A sum of squares for two coupled anharmonic coordinates

(a) A particle in two dimensions has H = −∇² + V with V = x²y² + 2x² + y²/4 (ħ²/2m = 1). E₀ is its lowest energy. Enclose E₀ between a sum of squares and a Gaussian.
(b) As in (a), with V = x²y² + 2x² + 9y².

Bounds are rounded outwards (lower ones down, upper ones up). Gaps and percentages come from the rounded numbers as printed.

(a) For any real vector field W, H = ΣAᵢ†Aᵢ + U with Aᵢ = ∂ᵢ + Wᵢ and U = V + div W − |W|². So E₀ ≥ min U.

W = (x/2, y/2) has div W = 1 and |W|² = x²/4 + y²/4, so
  U = x²y² + 7x²/4 + 1
and E₀ ≥ 1.

W = (7x/5, y/2) has div W = 19/10 and |W|² = 49x²/25 + y²/4, so
  U = x²y² + x²/25 + 19/10
and E₀ ≥ 19/10 = 1.9.

Upper bound. Let ψ² be Gaussian with variances (α, β) and mean 0, so that its kinetic energy is 1/(4α) + 1/(4β). Here ⟨V⟩ = αβ + 2α + β/4. With α = 1/3 and β = 2/3, E₀ ≤ (3/4 + 3/8) + (2/9 + 2/3 + 1/6) = 157/72 < 2.181.

So 1.900 ≤ E₀ ≤ 2.181, a gap of 13% of the zero-point energy. Numerically (uncertified) E₀ ≈ 2.1598. On the same scale the lower bounds 1.000 and 1.900 miss it by 54% and 12%, and the upper by 0.98%.

(b) W = (4x/3, 4y/3) has div W = 8/3 and |W|² = 16x²/9 + 16y²/9, so
  U = x²y² + 2x²/9 + 65y²/9 + 8/3
and E₀ ≥ 8/3 > 2.666.

W = (141x/100, 3y) has div W = 441/100 and |W|² = 19881x²/10000 + 9y², so
  U = x²y² + 119x²/10000 + 441/100
and E₀ ≥ 441/100 = 4.41.

Upper bound. Here ⟨V⟩ = αβ + 2α + 9β. With α = 1/3 and β = 1/6, E₀ ≤ (3/4 + 3/2) + (1/18 + 2/3 + 3/2) = 161/36 < 4.473.

So 4.410 ≤ E₀ ≤ 4.473, a gap of 1.4% of the zero-point energy. Numerically (uncertified) E₀ ≈ 4.4708. On the same scale the lower bounds 2.666 and 4.410 miss it by 40% and 1.4%, and the upper by 0.049%.